Keeping one direction of a positive remainder for a hindered plane rotor

(a) A plane rotor has H = −d²/dθ² + V with V = 2 cos θ − (1/4) cos 3θ, on 2π-periodic functions and in units of its rotational constant. E₀ is its lowest energy among states odd in θ. Compare V with a solvable potential, then improve that bound by the Cauchy–Schwarz inequality.
(b) As in (a), with V = 2 cos θ − cos 3θ.
(c) As in (a), with V = 2 cos θ − 2 cos 3θ.

Bounds are rounded outwards (lower ones down, upper ones up). Percentages come from the rounded numbers as printed.

(a) Writing ψ = f(θ) sin θ turns H into −∇² + V on f, where ∇²f = f″ + 2f′ cot θ, with weight sin²θ, and V gains the constant 1. With c = cos θ ∈ [−1, 1] and the constant 1 included, V = −c³ + 11c/4 + 1.

Without V, H₀ has the levels n(n + 2), with φ = 1 at energy e₀ = 0 and a gap Δ = 3 above it. The remainder P = V + 4/5 is nonnegative,
  V + 4/5 = −c³ + 11c/4 + 9/5 = (c + 9/10)²(9/5 − c) + (8c/25 + 171/500) ≥ 0
and dropping it gives E₀ ≥ −4/5.

Keep instead P ≥ |Pφ⟩⟨Pφ|/⟨P⟩ and H₀ ≥ e₀ + Δ(1 − |φ⟩⟨φ|). Their sum exceeds e₀ by at least the lower eigenvalue δ of a 2 × 2 matrix on the span of φ and Pφ, with trace Δ + ⟨P²⟩/⟨P⟩ and determinant Δ⟨P⟩. Averaging over the normalized measure, ⟨cⁿ⁺²⟩/⟨cⁿ⟩ = (n + 1)/(n + 4) and odd moments vanish, so ⟨c²⟩ = 1/4, ⟨c⁴⟩ = 1/8 and ⟨c⁶⟩ = 5/64. Then
  ⟨P⟩ = ⟨−c³ + 11c/4 + 9/5⟩ = 9/5
  ⟨P²⟩ = ⟨c⁶ − 11c⁴/2 − 18c³/5 + 121c²/16 + 99c/10 + 81/25⟩ = 5/64 − 11/16 + 121/64 + 81/25 = 3617/800
  trace = 3 + (3617/800)/(9/5) = 7937/1440 and determinant = 27/5
so E₀ ≥ −4/5 + δ = −4/5 + 7937/2880 − √((7937/2880)² − 27/5) > 0.474. From above, φ itself gives E₀ ≤ −4/5 + 9/5 = 1.

Take f = 1 − c + c²/2, so that f′ = (1 − c) sin θ. With the same moments,
  norm = ⟨c⁴/4 − c³ + 2c² − 2c + 1⟩ = 1/32 + 1/2 + 1 = 49/32
  kinetic = ⟨−c⁴ + 2c³ − 2c + 1⟩ = −1/8 + 1 = 7/8
  potential = ⟨−c⁷/4 + c⁶ − 21c⁵/16 − c⁴/2 + 7c³/2 − 7c²/2 + 3c/4 + 1⟩ = 5/64 − 1/16 − 7/8 + 1 = 9/64
and E₀ ≤ (7/8 + 9/64)/(49/32) = 65/98 < 0.664.

So 0.474 ≤ E₀ ≤ 0.664, a gap of 8.0% of the height above the bottom of the well (2.37). Numerically (uncertified) E₀ ≈ 0.6122. On the same scale the lower bounds −0.800 and 0.474 miss it by 60% and 5.8%, and the upper bounds 1.000 and 0.664 by 16% and 2.2%. The projection recovers 90% of what dropping P lost.

(b) With c = cos θ ∈ [−1, 1] and the constant 1 included, V = −4c³ + 5c + 1.

Without V, H₀ has the levels n(n + 2), with φ = 1 at energy e₀ = 0 and a gap Δ = 3 above it. The remainder P = V + 6/5 is nonnegative,
  V + 6/5 = −4c³ + 5c + 11/5 = (c + 2/3)²(13/3 − 4c) + (c + 1/2)² + 13/540 ≥ 0
and dropping it gives E₀ ≥ −6/5.

Averaging over the normalized measure, ⟨cⁿ⁺²⟩/⟨cⁿ⟩ = (n + 1)/(n + 4) and odd moments vanish, so ⟨c²⟩ = 1/4, ⟨c⁴⟩ = 1/8 and ⟨c⁶⟩ = 5/64. Then
  ⟨P⟩ = ⟨−4c³ + 5c + 11/5⟩ = 11/5
  ⟨P²⟩ = ⟨16c⁶ − 40c⁴ − 88c³/5 + 25c² + 22c + 121/25⟩ = 5/4 − 5 + 25/4 + 121/25 = 367/50
  trace = 3 + (367/50)/(11/5) = 697/110 and determinant = 33/5
so E₀ ≥ −6/5 + δ = −6/5 + 697/220 − √((697/220)² − 33/5) > 0.114. From above, φ itself gives E₀ ≤ −6/5 + 11/5 = 1.

Take f = 1 − c + c²/2, so that f′ = (1 − c) sin θ. With the same moments,
  norm = ⟨c⁴/4 − c³ + 2c² − 2c + 1⟩ = 1/32 + 1/2 + 1 = 49/32
  kinetic = ⟨−c⁴ + 2c³ − 2c + 1⟩ = −1/8 + 1 = 7/8
  potential = ⟨−c⁷ + 4c⁶ − 27c⁵/4 + 13c⁴/4 + 5c³ − 8c² + 3c + 1⟩ = 5/16 + 13/32 − 2 + 1 = −9/32
and E₀ ≤ (7/8 − 9/32)/(49/32) = 19/49 < 0.388.

So 0.114 ≤ E₀ ≤ 0.388, a gap of 11% of the height above the bottom of the well (2.50). Numerically (uncertified) E₀ ≈ 0.3482. On the same scale the lower bounds −1.200 and 0.114 miss it by 62% and 9.4%, and the upper bounds 1.000 and 0.388 by 26% and 1.6%. The projection recovers 85% of what dropping P lost.

(c) With c = cos θ ∈ [−1, 1] and the constant 1 included, V = −8c³ + 8c + 1.

Without V, H₀ has the levels n(n + 2), with φ = 1 at energy e₀ = 0 and a gap Δ = 3 above it. The remainder P = V + 11/5 is nonnegative,
  V + 11/5 = −8c³ + 8c + 16/5 = (c + 3/5)²(44/5 − 8c) + (4/5)(c + 1/5)² ≥ 0
and dropping it gives E₀ ≥ −11/5.

Averaging over the normalized measure, ⟨cⁿ⁺²⟩/⟨cⁿ⟩ = (n + 1)/(n + 4) and odd moments vanish, so ⟨c²⟩ = 1/4, ⟨c⁴⟩ = 1/8 and ⟨c⁶⟩ = 5/64. Then
  ⟨P⟩ = ⟨−8c³ + 8c + 16/5⟩ = 16/5
  ⟨P²⟩ = ⟨64c⁶ − 128c⁴ − 256c³/5 + 64c² + 256c/5 + 256/25⟩ = 5 − 16 + 16 + 256/25 = 381/25
  trace = 3 + (381/25)/(16/5) = 621/80 and determinant = 48/5
so E₀ ≥ −11/5 + δ = −11/5 + 621/160 − √((621/160)² − 48/5) > −0.66. From above, φ itself gives E₀ ≤ −11/5 + 16/5 = 1.

Take f = 1 − c, so that f′ = sin θ. With the same moments,
  norm = ⟨c² − 2c + 1⟩ = 1/4 + 1 = 5/4
  kinetic = ⟨−c² + 1⟩ = −1/4 + 1 = 3/4
  potential = ⟨−8c⁵ + 16c⁴ − 15c² + 6c + 1⟩ = 2 − 15/4 + 1 = −3/4
and E₀ ≤ (3/4 − 3/4)/(5/4) = 0.

So −0.66 ≤ E₀ ≤ 0.00, a gap of 22% of the height above the bottom of the well (3.00). Numerically (uncertified) E₀ ≈ −0.077. On the same scale the lower bounds −2.20 and −0.66 miss it by 71% and 19%, and the upper bounds 1.00 and 0.00 by 36% and 2.6%. The projection recovers 73% of what dropping P lost. Temple's inequality can't use this φ and this gap, because ⟨P⟩ ≥ Δ.